Can H₇⁶⁺ as a centred trigonal antiprism hold together at any size?

Nucleus 1 (charge 1) is at (0,0,0); nuclei 2–4 (charge 1) are at height z = 0.6a, 0.6a from the z axis, at azimuths 0°, 120° and 240°; nuclei 5–7 (charge 1) are at height z = −0.6a, 0.6a from the z axis, at azimuths 60°, 180° and 300°. They are held fixed. An electron in ℝ³, at distances r₁, …, r₇ from them, has H = −½Δ − 1/r₁ − … − 1/r₇ in atomic units. Does its ground energy E(a), plus the nuclear repulsion, ever fall below hydrogen's −0.5? If the charges are multiplied by t, below which t* does some size fall under the scaled atom's −0.5t²?

Bounds are rounded outwards (lower ones down, upper ones up), with coefficients of −1/a² rounded up and sizes after "up to" rounded down. The gap comes from the printed bounds.

The point group D₃d makes the sites within {2–7} equivalent. The repulsion is u/a with u = 6/0.849 + 6/1.04 + 6/1.34 + 3/1.70, which with exact distances is between 19 and 19.1. So H₇⁶⁺ can be bound only where B = a(−0.5 − E) exceeds u.

Large a. For any vector field F, ‖∇ψ + Fψ‖² ≥ 0 shows that E is above the least value of W = potential + ½div F − ½F². Take F radial, of size Z(1 − r²/(0.42a)²), within 0.42a of each nucleus Z, and zero elsewhere. There the other charges Z′, at distances xa, attract by at most Φ/a + Gr/a², with Φ = Σ Z′/x and G = Σ Z′/(x(x − 0.42)). So W ≥ −Z²/2 − Φ/a − Gr/a² + (Z²r²/2 − 2Zr)/(0.42a)². Minimizing over r leaves −Z²/2 − Φ/a − (2 + 0.1764G/Z)²/(0.3528a²). Outside, W is harmonic, and it jumps up on leaving a sphere, so it is no lower. With exact distances and Φ and G rounded up, E is above the least of these:
site 1: Φ = 6/0.849 ≈ 7.08 and G = 6/(0.849×0.429) ≈ 16.51, giving −0.5 − 7.08/a − 68.4/a²;
site 2: Φ = 1/0.849 + 2/1.04 + 2/1.34 + 1/1.70 ≈ 5.19 and G = 1/(0.849×0.429) + 2/(1.04×0.619) + 2/(1.34×0.922) + 1/(1.70×1.28) ≈ 7.94, giving −0.5 − 5.19/a − 32.8/a².

Small a. E rises with a (Lieb–Simon) from the united atom's −24.5, so B ≤ u up to a = 19/24 ≥ 0.79. Birman–Schwinger floors carry that on. They keep 3 shells of Sturmians a site, and overstate the attraction by giving all later shells the next one's strength, 1/4:
E(0.79) ≥ −7.92 covers a ≤ 19/7.42, so up to 2.5.
E(2.5) ≥ −3.57 covers a ≤ 19/3.07, so up to 6.1.
From 6.1 on, the large-a formula gives B ≤ 18.3 ≤ 19. So no size of this H₇⁶⁺ is bound. With 1 and 2 shells the steps only get to 2.5 and 4.7. It takes 2 steps with 3 shells (30 ms) and 2 steps with 4 shells (30 ms).

Charges times t, at size a/t, have t² times the energy and t³ times the repulsion, so t* = sup B/u. (Below it the cluster beats one atom and bare nuclei, though it may still break up in other ways.) The floors below use 16 shells, or where starred Neumann bracketing with a sphere around each nucleus. Between rows E rises, and a²E lies above its chord, being a minimum of functions linear in a. That gives a ceiling on B throughout the stretch from the row before. The last column, from Gaussians, is uncertified.
a | E ≥ | B ≤ | B ≤, throughout | B ≈
0.6 | −9.458 | 5.38 | 5.68 | 5.37
1.2 | −5.844 | 6.42 | 6.42 | 6.41
1.8 | −4.286 | 6.82 | 6.82 | 6.81
2.4 | −3.415 | 7.00 | 7.00 | 6.99
3 | −2.858 | 7.08 | 7.08 | 7.07
3.6 | −2.474 | 7.11 | 7.11 | 7.10
4.8 | −1.982 | 7.12 | 7.16 | 7.10
6 | −1.686 | 7.12 | 7.15 | 7.08
7.2 | −1.491 | 7.14 | 7.16 | 7.08
9.6 | −1.254 | 7.24 | 7.29 | 7.07
12 | −1.118 | 7.42 | 7.43 | 7.07
14.4 | −1.035 | 7.71 | 7.71 | 7.07
18 | −0.9652 | 8.38 | 8.38 | 7.07
24 | −0.8967* | 9.53 | 9.53 | 7.07
30 | −0.8004* | 9.02 | 9.53 | 7.07
Beyond 30, the large-a formula gives B ≤ 9.36. At a = 3.6 a Sturmian trial function has E ≤ −2.469, so B reaches 7.08. The ceiling 9.53 comes from 24 ≤ a ≤ 30, where B is really about 7.07, so most of the slack there is in the floors. So 7.08/19.1 ≤ t* ≤ 9.53/19, or t* is in [0.370, 0.502], a gap of 36% of the lower end.